Chiral two-photon Rabi model: lowest level of a sector

A doublet (σz = ±1, σ₊ = σ₋† = |↑⟩⟨↓|) couples to untruncated oscillators a and b. In units of a's quantum,
H = a†a + b†b + 0.5σz + 0.4(a²σ₊ + a†²σ₋) + 0.4(b†²σ₊ + b²σ₋).
Enclose the lowest energy E among the states that H connects to |0,0,↑⟩ (no quanta in a, none in b).

Bounds are rounded outwards (lower ones down, upper ones up). Gaps, misses and percentage errors come from the printed numbers.

b²σ₋ annihilates |0,0,↑⟩, and a†²σ₋ and b†²σ₊ alternately generate |0,0,↑⟩, |2,0,↓⟩, |2,2,↑⟩, |4,2,↓⟩, |4,4,↑⟩, …. In this chain d(n) = ⟨n|H|n⟩ and β(n) = ⟨n−1|H|n⟩², counting sites from 0.
|2j,2j,↑⟩: d(2j) = 2j + 2j + 0.5 = 4j + 0.5, β(2j) = 0.16(2j)(2j−1).
|2j+2,2j,↓⟩: d(2j+1) = (2j+2) + 2j − 0.5 = 4j + 1.5, β(2j+1) = 0.16(2j+2)(2j+1).
Thus d = 0.5, 1.5, 4.5, 5.5, 8.5, 9.5, 12.5, 13.5, … and β = 0, 0.32, 0.32, 1.92, 1.92, 4.8, 4.8, 8.96, ….

For any weight q > 0, a link can lower the energy by at most qψ(n)² + (β/q)ψ(n−1)², by a completed square. So H ≥ diag R, with R(n) = d(n) − q(n) − β(n+1)/q(n+1) and q(0) = 0. The weights q(2j) = 0.5(2j) and q(2j+1) = 0.5(2j+2) give
R(2j) = 4j + 0.5 − 0.5(2j) − 0.32(2j+1) = 2.36j + 0.18,
R(2j+1) = 4j + 1.5 − 0.5(2j+2) − 0.32(2j+1) = 2.36j + 0.18.
So R = 0.18, 0.18, 2.54, 2.54, 4.9, … and E ≥ R(0) = 0.18.

Now keep sites 0 to 3 exact. For the tail, q(2j) = 2j and q(2j+1) = 2j+2 give
R(2j) = 4j + 0.5 − 2j − 0.16(2j+1) = 1.68j + 0.34,
R(2j+1) = 4j + 1.5 − (2j+2) − 0.16(2j+1) = 1.68j − 0.66.
Beyond site 3, R(n) ≥ R(5) = 2.7 ≥ x = 0.2302, so there the pivots of H − x, eliminated inwards by p(n) = d(n) − x − β(n+1)/p(n+1), are at least q(n). From q(4) = 4, rounding down:
p(3): 5.2698 − 1.92/4 → 4.7898
p(2): 4.2698 − 1.92/4.7898 → 3.8689
p(1): 1.2698 − 0.32/3.8689 → 1.187
p(0): 0.2698 − 0.32/1.187 → 0.0002
All are positive, so E ≥ 0.2302. The state ψ = (100, −48, 7, −2) has Σψ² = 12357 and Σdψ² = 5000 + 3456 + 220.5 + 22 = 8698.5, and the links subtract 2(4800√0.32 + 336√0.32 + 14√1.92) ≥ 5849.5, so ⟨H⟩ ≤ (8698.5 − 5849.5)/12357 ≤ 0.2306.

The coupling lowers the level by S = d(0) − E ≈ 0.270. Each row is a separate certificate, whose pivots keep more digits than the worked ones.
last site kept | lower (pivots) | upper (chain cut there) | gap/S | time
1 | 0.215 | 0.246 | 0.11 | 3 ms
2 | 0.2300 | 0.2319 | 0.0070 | 4 ms
3 | 0.23038 | 0.23054 | 5.9e-4 | 3 ms
4 | 0.2304592 | 0.2304667 | 2.8e-5 | 3 ms
5 | 0.23046154 | 0.23046202 | 1.8e-6 | 3 ms
6 | 0.230461773 | 0.230461797 | 8.9e-8 | 4 ms

The bound 0.18 misses by 19% of S, of which 20% is ⟨R⟩ − R(0) and 80% the dropped squares. Uncertified, ⟨a†a⟩ ≈ 0.378, ⟨b†b⟩ ≈ 0.00844 and ⟨σz⟩ ≈ 0.631.

Second-order perturbation theory about site 0 gives 0.5 − 0.32/1 ≈ 0.180, which is too low by 19% of S. Fourth order adds (0.32/1²)(0.32/1 − 0.32/4) ≈ 0.077, and the sum, 0.257, is too high by 9.8% of S.

With the couplings scaled by λ, new round weights, and the miss and S taken from each row's upper bound:
λ | bound from the least R | E | its miss/S
0.25 | 0.480000 | [0.480289, 0.480290] | 1.5%
0.5 | 0.42000 | [0.42421, 0.42422] | 5.6%
1.5 | −0.0680 | [−0.0371, −0.0370] | 5.8%
2 | −0.500 | [−0.370, −0.369] | 15%